A dilute three-dimensional Bose gas with four repulsive steps

Spinless bosons fill space, with ħ = mass = 1 and a pair potential v(r) that is 25 up to r = 0.1, 16 up to r = 0.2, 2.25 up to r = 0.3, 1 up to r = 1 and 0 beyond. We bound the ground-state energy per particle, e, in the thermodynamic limit, at the densities n = 0.00001, n = 0.000002, n = 2×10⁻¹² and n = 5×10⁻¹⁶.

Bounds on e are rounded outwards (lower ones down, upper ones up), and the gaps between them come from the printed numbers. Each k² is rounded down.

Solve ∇²f = vf outwards, with sinh(κr)/r and cosh(κr)/r, κ = √v: κ = 5 gives f′/f = 0.8198 at r = 0.1, κ = 4 gives f′/f = 1.085 at r = 0.2, κ = 1.5 gives f′/f = 0.5997 at r = 0.3 and κ = 1 gives f′/f = 0.3436 at r = 1. Matching 1 − a/r gives the scattering length a = 0.3436/1.3436 = 0.2557. Energies marked * are in units of the dilute limit, 2πna. The mean field would give e* ≤ 1.503.

Dyson's lemma. If −∇²f + vf = k²f has f > 0 and f′ ≥ 0 up to R, then integrating along rays in the other particles' Voronoi cells gives H ≥ k²X/2, where X counts the particles with a neighbour within R. The others form a packing, so their share is at most √2/(nR³) (Hales), and e ≥ k²(1 − share)/2.

From above, take such an f with f′(b) just above 0, scaled to 1 from b on. Its product over pairs has e = (n/2)∫g(v − ½∇²ln f) (Jackson–Feenberg). The bracket is nonnegative, and as f ≤ 1 the pair distribution obeys g ≤ f²/(1 − h)², with h = n∫(1 − f²). So e ≤ e₂/(1 − h)², where e₂ = (n/2)∫(f′² + vf²).

Quantity | n = 0.00001 | n = 0.000002 | n = 2×10⁻¹² | n = 5×10⁻¹⁶
na³ | 1.67×10⁻⁷ | 3.34×10⁻⁸ | 3.34×10⁻¹⁴ | 8.36×10⁻¹⁸
R | 66 | 120 | 12000 | 190000
k² | 0.00000268 | 4.45×10⁻⁷ | 4.44×10⁻¹³ | 1.11×10⁻¹⁶
packed share | 0.492 | 0.409 | 0.409 | 0.4124
e* ≥ | 0.0423 | 0.0409 | 0.0408 | 0.0405
b | 20 | 40 | 4000 | 60000
h | 0.00259 | 0.00207 | 0.0000207 | 1.16×10⁻⁶
e₂* | 1.01555 | 1.0077 | 1.0001 | 1.0000
e* ≤ | 1.0209 | 1.0119 | 1.0002 | 1.0001

Cells (Lieb–Yngvason). In Neumann cells of side ℓ, keep a share η of the kinetic energy, with gap Δ = ηπ²/(2ℓ²), and turn the rest into UX, with U = (1 − η)k²/2. In the constant state |0⟩ of p particles, let q be the chance that a pair is within R, and q₀ ≤ 1 its value without walls. Then ⟨X⟩ ≥ x = p(q/q₀)(1 − (1 − q₀)^(p−1)), and counting pairs gives ⟨X²⟩/⟨X⟩ ≤ w = min(p, p(p − 1)q[2 + (p − 2)(4q₀ + (p − 3)q)]/x). Since X ≥ X|0⟩⟨0|X/⟨X⟩, the cell's energy Eₚ is at least the smaller root of E² − (Δ + Uw)E + ΔUx, and E₁ = 0. If Eₚ ≥ μp − c up to a p at which Eₚ ≥ μp, superadditivity extends that to all p, and e ≥ μ − c/(nℓ³). The tables show a few p, and their x, w and Eₚ* use unrounded inputs.

n = 0.00001: ℓ = 73, R = 21, k² = 0.0000846 and η = 0.35 give Δ* = 20.2, U* = 1.71 and q = 0.07050. Take μ* = 0.4879.
p | 2 | 3 | 9 | 15
x | 0.1410 | 0.4019 | 3.617 | 8.169
w | 2.000 | 2.525 | 9.000 | 15.00
Eₚ* | 0.2081 | 0.5802 | 3.948 | 7.319
Eₚ* − μ*p | −0.7677 | −0.8835 | −0.4431 | 0.0005
The worst of all p ≤ 15 is p = 3, so e* ≥ 0.4879 − 0.8835/3.89017, which certifies 0.260.

n = 0.000002: ℓ = 120, R = 33, k² = 0.0000216 and η = 0.27 give Δ* = 28.8, U* = 2.45 and q = 0.06261. Take μ* = 0.6441.
p | 2 | 3 | 10 | 16
x | 0.1252 | 0.3593 | 4.022 | 8.569
w | 2.000 | 2.455 | 10.00 | 16.00
Eₚ* | 0.2645 | 0.7448 | 6.004 | 10.52
Eₚ* − μ*p | −1.0237 | −1.1875 | −0.437 | 0.2144
The worst of all p ≤ 16 is p = 3, so e* ≥ 0.6441 − 1.1875/3.456, which certifies 0.300.

n = 2×10⁻¹²: ℓ = 23000, R = 2100, k² = 8.28×10⁻¹¹ and η = 0.094 give Δ* = 273, U* = 11.7 and q = 0.002871. Take μ* = 1.369.
p | 2 | 12 | 25 | 51 | 77
x | 0.005742 | 0.3730 | 1.661 | 6.777 | 14.94
w | 2.000 | 2.424 | 3.885 | 10.13 | 21.24
Eₚ* | 0.06175 | 3.997 | 17.59 | 66.49 | 118.2
Eₚ* − μ*p | −2.67625 | −12.431 | −16.635 | −3.329 | 12.787
The worst of all p ≤ 77 is p = 25, so e* ≥ 1.369 − 16.635/24.334, which certifies 0.685.

n = 5×10⁻¹⁶: ℓ = 500000, R = 27000, k² = 3.89×10⁻¹⁴ and η = 0.048 give Δ* = 1180, U* = 23.1 and q = 0.0006202. Take μ* = 1.655.
p | 2 | 31 | 63 | 160 | 256
x | 0.001240 | 0.5713 | 2.375 | 14.98 | 37.28
w | 2.000 | 2.605 | 4.521 | 18.75 | 46.19
Eₚ* | 0.02751 | 12.66 | 52.42 | 313.9 | 626.4
Eₚ* − μ*p | −3.28249 | −38.645 | −51.845 | 49.1 | 202.72
The worst of all p ≤ 256 is p = 63, so e* ≥ 1.655 − 51.845/62.5, which certifies 0.825.

Result | n = 0.00001 | n = 0.000002 | n = 2×10⁻¹² | n = 5×10⁻¹⁶
e* ≥, cells reoptimized for Temple's Ux(Δ − Uw)/(Δ − Ux) | 0.234 | 0.267 | 0.679 | 0.823
best gap/upper bound | 75% | 70% | 32% | 18%